Bounds on the lowest ²Σ⁺ and ⁴Σ⁺ levels of BeH₃⁴⁺ (line, R = 1.25 bohr)

Three electrons move in the continuum around fixed nuclei: Be, H(1), H(2) and H(3) lie on a line in that order, with spacing R, where R = 1.25. In atomic units Ĥ = h₁ + h₂ + h₃ + 1/r₁₂ + 1/r₁₃ + 1/r₂₃, with h = −∇²/2 − 4/r_Be − 1/r_H(1) − 1/r_H(2) − 1/r_H(3). Energies omit the nuclear repulsion, 2·1/1.25 + 4/1.25 + 1/2.5 + 4/2.5 + 4/3.75 ≈ 7.867. The point group is C∞v, of whose rotations about the z axis only multiples of 45° are used to sort the states. In each of the sectors ²Σ⁺ (totally symmetric) and ⁴Σ⁺, the levels are E₀ ≤ E₁ ≤ …, with each multiplet counted once. Enclose E₀.

Bounds are rounded outwards (lower ones and ρ down, upper ones up). Percentage gaps come from the printed numbers.

The simplest bound unites the centres. With the hydrogen-like g_A = −∇²/2 − 7/r_A, h = (4/7)g_Be + (1/7)g_H(1) + (1/7)g_H(2) + (1/7)g_H(3), so dropping the repulsion and filling each g's shells gives at least −55.125 for doublets (1s² 2s) and −36.75 for quartets (1s 2s 2p). The states of h below −1.52 are counted by the eigenvalues above 1 of its Birman–Schwinger kernel. Expanding that in 1540 Sturmians, with a bound on the rest, shows that eigenvalue number 19 is at most 0.958, so there are only 18: 8×σ + 4×π + δ. Gaussian orbitals |i⟩ approximate those, and 4×σ + 2×π more allow for correlation. Bounds on their residuals prove h ≥ Σ eᵢ|i⟩⟨i| − 1.52(1 − P), where P projects on all 26. These are the main ones used below, with their radius about the centre of charge, their mean inverse distance from each kind of centre (which shows where they sit) and their e:

orbital | √⟨r²⟩ | ⟨1/r_Be⟩ | ⟨1/r_H(1)⟩ | ⟨1/r_H(2)⟩ | ⟨1/r_H(3)⟩ | e
1σ | 1.14 | 3.99 | 0.81 | 0.40 | 0.27 | −9.476
2σ | 1.01 | 0.93 | 1.55 | 0.77 | 0.40 | −4.305
1π | 1.52 | 1.03 | 0.73 | 0.42 | 0.28 | −3.347
3σ | 1.87 | 0.58 | 0.74 | 1.22 | 0.79 | −3.183
4σ | 2.1 | 1.04 | 0.52 | 0.36 | 0.26 | −3.028
5σ | 2.4 | 0.55 | 0.70 | 0.66 | 0.80 | −2.280
6σ | 2.5 | 0.51 | 0.60 | 0.48 | 0.54 | −2.035
1δ | 2.3 | 0.53 | 0.50 | 0.38 | 0.28 | −1.933

Without repulsion a configuration has its bare energy, the sum of its e. Bazley's projection restores part of the repulsion: by Cauchy–Schwarz, 1/r₁₂ is at least the operator that is (Q r₁₂ Q)⁻¹ on a set Q of orbital pairs and 0 elsewhere. One use of it is to split Ĥ into pairs, as half the sum of hᵢ + hⱼ + 2/rᵢⱼ. Each term is then above −12.420 (³Σ⁺) as a triplet and −14.885 (¹Σ⁺) as a singlet. That gives (3/4)(−12.420 − 14.885) ≥ −20.479 for doublets, which have on average 3/2 pairs of each kind, and (3/2)(−12.420) ≥ −18.630 for quartets, whose three pairs are all triplets. With the three projected repulsions kept together, a state with an electron outside P is only known to lie above the other two electrons' bound plus that electron's −1.52. That is a ceiling on the bounds, at −16.832 − 1.52 = −18.352 for doublets and −13.046 − 1.52 = −14.566 for quartets. With all pairs in Q, the sectors with the lowest bounds are:

sector | lowest configuration | bare | configurations | E₀ ≥
²Σ⁺ | (1σ)² 2σ | −9.476 − 9.476 − 4.305 = −23.257 | 1052 | −19.757
²Π | (1σ)² 1π | −9.476 − 9.476 − 3.347 = −22.299 | 1236 | −18.623
²Δ | (1σ)² 1δ | −9.476 − 9.476 − 1.933 = −20.885 | 649 | ceiling
⁴Σ⁺ | 1σ 2σ 3σ | −9.476 − 4.305 − 3.183 = −16.964 | 415 | −15.238
⁴Π | 1σ 2σ 1π | −9.476 − 4.305 − 3.347 = −17.128 | 564 | −15.017
⁴Σ⁻ | 1σ (1π)² | −9.476 − 3.347 − 3.347 = −16.170 | 279 | ceiling
⁴Δ | 1σ 2σ 1δ | −9.476 − 4.305 − 1.933 = −15.714 | 282 | ceiling
⁴Φ | 1σ 1π 1δ | −9.476 − 3.347 − 1.933 = −14.756 | 92 | ceiling

The next bare energies in ²Σ⁺ are (1σ)² 3σ at −22.135, (1σ)² 4σ at −21.980 and (1σ)² 5σ at −21.232. The next bare energies in ⁴Σ⁺ are 1σ 2σ 4σ at −16.809, 1σ 2σ 5σ at −16.061 and 1σ 2σ 6σ at −15.816. With Q limited to pairs of the lowest orbitals (43 s in all), the ceiling and the first two levels' bounds are:

orbitals | ²Σ⁺ ceiling | E₀ ≥ | E₁ ≥ | ⁴Σ⁺ ceiling | E₀ ≥ | E₁ ≥
2 | −18.629 | −20.293 | −20.138 | −14.627 | −16.291 | −16.136
4 | −18.625 | −20.289 | −20.134 | −14.627 | −16.291 | −16.136
5 | −18.620 | −20.129 | −20.061 | −14.605 | −16.114 | −15.366
8 | −18.582 | −20.021 | −19.343 | −14.602 | −15.363 | −15.342
12 | −18.572 | −20.003 | −19.271 | −14.592 | −15.301 | −14.955
18 | −18.562 | −19.992 | −19.259 | −14.591 | −15.293 | −14.938
22 | −18.508 | −19.918 | −19.182 | −14.574 | −15.253 | −14.915
26 | −18.352 | −19.757 | −19.018 | −14.566 | −15.238 | −14.874

For a normalized ψ of K symmetrized correlated Gaussians, λ = ⟨Ĥ⟩ is an upper bound and r = (Ĥ − λ)ψ is the residual. If λ < ρ ≤ E₁, then (Ĥ − E₀)(Ĥ − ρ) ≥ 0, which gives Temple's E₀ ≥ λ − ‖r‖²/(ρ − λ). Even with half its kinetic energy, h is certified to stay above −19.8. So with T the electrons' kinetic energy and any s > 0, Ĥ + c ≥ (T + s)/2 for c = 59.4 + s/2. Dividing the product by Ĥ + c discounts the residual's short wavelengths, and gives the weighted bound E₀ ≥ λ − μ(ρ + c)/(ρ − λ) for a certified μ ≥ 2⟨r|(T + s)⁻¹|r⟩. Both norms are rounded up far enough to cover the rounding of λ.

²Σ⁺ has ρ = −19.018, s = 20 and c = 69.4:

K | λ | ‖r‖² | μ | Temple's bound | weighted bound | seconds
4 | −19.278 | 83.6 | 0.294 | −340.9 | −76.249 | 0.3
8 | −19.418 | 43.8 | 0.108 | −129.0 | −33.022 | 0.6
16 | −19.483 | 46.0 | 0.0650 | −118.5 | −26.526 | 1.3
32 | −19.511 | 27.3 | 0.0230 | −74.9 | −21.862 | 3.6
64 | −19.521 | 15.6 | 0.00595 | −50.6 | −20.117 | 11
128 | −19.523 | 7.41 | 0.00130 | −34.2 | −19.653 | 46
256 | −19.5239 | 3.55 | 0.000223 | −26.55 | −19.5462 | 180

In the last row ρ − λ = 0.5059, so the weighted bound subtracts 0.000223·50.382/0.5059 ≤ 0.0223.

⁴Σ⁺ has ρ = −14.874, s = 20 and c = 69.4:

K | λ | ‖r‖² | μ | Temple's bound | weighted bound | seconds
4 | −14.933 | 55.4 | 0.207 | −954.0 | −206.237 | 0.2
8 | −15.069 | 41.5 | 0.127 | −227.9 | −50.581 | 0.4
16 | −15.149 | 31.6 | 0.0659 | −130.1 | −28.216 | 1.1
32 | −15.188 | 21.2 | 0.0282 | −82.8 | −20.085 | 3.1
64 | −15.203 | 12.7 | 0.0100 | −53.9 | −16.861 | 13
128 | −15.208 | 6.09 | 0.00257 | −33.5 | −15.628 | 44
256 | −15.209 | 3.51 | 0.000654 | −25.7 | −15.316 | 150

In the last row ρ − λ = 0.335, so the weighted bound subtracts 0.000654·54.526/0.335 ≤ 0.107.

Here are the lower bounds together. In brackets is each one's gap to the best upper bound, relative to the ionization energy (the ion's ground energy, from a separate trial function, less this level's upper bound: −16.612 + 19.523 = 2.911 for ²Σ⁺) and the mean electron repulsion (1.638 for ⁴Σ⁺).

method | ²Σ⁺ | ⁴Σ⁺
united centres | −55.125 (1223%) | −36.75 (1315%)
bare | −23.257 (128%) | −16.964 (107%)
pairs | −20.479 (33%) | −18.630 (209%)
Bazley, 26 orbitals | −19.757 (8.0%) | −15.238 (1.8%)
Temple | −26.55 (241%) | −25.7 (640%)
weighted | −19.5462 (0.77%) | −15.316 (6.5%)
E₀ ∈ | [−19.5462, −19.5239] | [−15.238, −15.209]

⁴Σ⁺ − ²Σ⁺ is in [4.2859, 4.3372], and the first row whose bound on ⁴Σ⁺ proves that order is "bare". Adding at least 7.866 for the centres puts ²Σ⁺ above −11.681, at least 2.416 above separated ground-state Be²⁺ + H + H⁺ + H⁺ (at most −(4 − 5/16)² − 1/2 ≤ −14.097, by a screened 1s² trial function). Adding at least 7.866 for the centres puts ⁴Σ⁺ above −7.372, at least 1.628 above separated ground-state Be³⁺ + H + H + H⁺ (−8 − 1/2 − 1/2 = −9). The lowest doublet is ²Σ⁺, as the same methods give ²Π ≥ −18.623 and at least −18.352 in every other sector. The lowest quartet is ⁴Σ⁺, as the same methods give ⁴Π ≥ −15.017 and at least −14.566 in every other sector. The last trial functions have these means, which are not bounds (Σ runs over the electrons or their pairs, and equivalent centres are averaged):

state | kinetic energy | r₁₂ | Σ1/rᵢⱼ | Σ1/r_Be | Σ1/r_H(1) | Σ1/r_H(2) | Σ1/r_H(3)
²Σ⁺ | 14.856 | 1.61 | 3.316 | 7.956 | 2.829 | 1.926 | 1.117
⁴Σ⁺ | 11.160 | 2.31 | 1.638 | 5.271 | 2.912 | 2.316 | 1.696